How a potential on S polarizes the rest of disulfane

Disulfane, HSSH, is a chain H–S–S–H with dihedral angle τ (0° is cis), with its middle bond along z. It has S–H = 1.36 Å, S–S = 2.10 Å, ∠HSS = 98° and τ = 90°. Ĥ is the Coulomb Hamiltonian of 14 electrons (20 more are frozen) in 10 orbitals: 6a² 6b² 7a² 7b² 8a² 8b² 9a² of Hartree–Fock (RHF) in cc-pVDZ, and the 3 virtual combinations closest to the STO-3G space. Its rounded integrals define a finite-basis problem, not the continuum one. Energies are in Eh, with totals counted from E(RHF) = −796.223 Eh. The Fock levels are 6a −1.049 (89% on S), 6b −0.886 (79% on S), 7a −0.590 (65% on S), 7b −0.546 (76% on S), 8a −0.473 (100% on S), 8b −0.385 (95% on S), 9a −0.382 (96% on S), 9b 0.221 (100% on S), 10a 0.388 and 10b 0.391 (51% on H). Percentages are uncertified weights of orbitals on sets of like atoms and, below, of vectors in excitations i → a of the RHF determinant (only the largest are listed).

ψ is the lowest of 2500 ¹A states (in C₂), with energy E₀. Let O_b be the number of valence electrons on atom b, in Löwdin-orthogonalized projections of the valence STO-3G functions. Adding −εO_a to Ĥ, where a is one of the S atoms, changes ⟨O_b⟩ by εR_b to first order. Bound R_b, first when b is one of the H atoms, 1 bond away. Bounds are rounded outwards. Widths are taken from the printed bounds; other table entries, intermediate steps and diagnostics use unrounded values.

As an exception, the self-response's ratio to the uncoupled one comes from the printed numbers. Its range is rounded outwards.

R_b = 2⟨f|K⁻¹|g⟩, where K = Ĥ − E₀, and f and g are the parts of O_aψ and O_bψ orthogonal to ψ. An untimed diagonalization, then verified, supplies ψ and the gap in K ⪰ Δ for each symmetry in which f has a part:
symmetry | states | lowest state | Δ | f consists of | ‖f‖ | ‖g‖ | ⟨f, g⟩
¹A | 2499 | 92% 8b → 9b | 0.273 | 33% 7a → 10a and 22% 7b → 10b | 0.4431 | 0.4431 | −0.1964
¹B | 2450 | 89% 9a → 9b | 0.273 | 30% 8a → 9b and 17% 7a → 9b | 0.7421 | 0.4493 | −0.174

For any x and y, with residuals r = f − Kx and s = g − Ky, J = ⟨f, y⟩ + ⟨x, s⟩ is off by ⟨r|K⁻¹|s⟩. As ‖2K⁻¹ − 1/Δ‖ ≤ 1/Δ, R_b lies in 2J + (⟨r, s⟩ ± ‖r‖‖s‖)/Δ, summed over symmetries (Barnsley–Robinson). With x = y = 0 this is (−0.1964 ± 0.4431×0.4431)/0.273 + (−0.1740 ± 0.7421×0.4493)/0.273 ≈ [−3.30, 0.59]. Taking x = f/ω, with f's mean excitation energy ω = 0.808 and 0.752, and y likewise, gives −0.8560 + (−0.008198 ± 0.09054×0.09054)/0.273 + (−0.006674 ± 0.2070×0.1036)/0.273 ≈ [−1.02, −0.80]. Later rows make J stationary in larger spaces: the span of O_cψ over all atoms c, or excitations of the determinant. Widths are relative to the uncertified R_b = −0.878.
x and y | dimension | ms | 2J | centre shift | ± | R_b | relative width | R_a
x = y = 0 | 0 | 42 | 0 | −1.357 | 1.94 | [−3.30, 0.59] | 443% | [0.00, 5.48]
x ∝ f, y ∝ g | 2 | 73 | −0.856 | −0.054 | 0.109 | [−1.02, −0.80] | 25% | [1.95, 2.33]
span of all O_cψ | 3 | 63 | −0.848 | −0.048 | 0.097 | [−1.00, −0.79] | 24% | [1.97, 2.31]
singles | 21 | 140 | −0.787 | −0.318 | 0.475 | [−1.58, −0.62] | 109% | [1.83, 3.46]
up to doubles | 252 | 140 | −0.792 | −0.304 | 0.422 | [−1.52, −0.67] | 97% | [1.87, 3.31]
up to triples | 1183 | 160 | −0.8757 | −0.0114 | 0.016 | [−0.904, −0.871] | 3.8% | [2.079, 2.143]
up to quadruples | 2989 | 350 | −0.8765 | −0.0074 | 0.009 | [−0.893, −0.874] | 2.2% | [2.082, 2.117]
up to quintuples | 4459 | 810 | −0.877758 | −0.000057 | 0.000081 | [−0.87790, −0.87773] | 0.019% | [2.08526, 2.08568]

The 3 vectors made from the correlated ψ give an interval 4.0 times narrower than the 252 excitations of the determinant.

For all atoms, beside the uncertified sum over uncoupled RHF orbitals:
b | bonds from S | ⟨f, g⟩ | uncoupled | x ∝ f, y ∝ g | span of all O_cψ | up to quintuples | first of all the trial spaces to fix the sign
S | 0 | 0.7470 | 2.220 | [1.95, 2.33] | [1.97, 2.31] | [2.08526, 2.08568] | x ∝ f, y ∝ g
S | 1 | −0.3543 | −1.249 | [−1.30, −0.91] | [−1.28, −0.94] | [−1.07640, −1.07597] | x ∝ f, y ∝ g
H | 1 | −0.3704 | −0.941 | [−1.02, −0.80] | [−1.00, −0.79] | [−0.87790, −0.87773] | x ∝ f, y ∝ g
H | 2 | −0.0224 | −0.030 | [−0.24, −0.01] | [−0.24, −0.03] | [−0.13155, −0.13138] | x ∝ f, y ∝ g

Alternation of the sign with the number of bonds provably fails at the H 2 bonds away. By the best bounds on R_a, the self-response is 0.93 to 0.94 times the uncoupled one.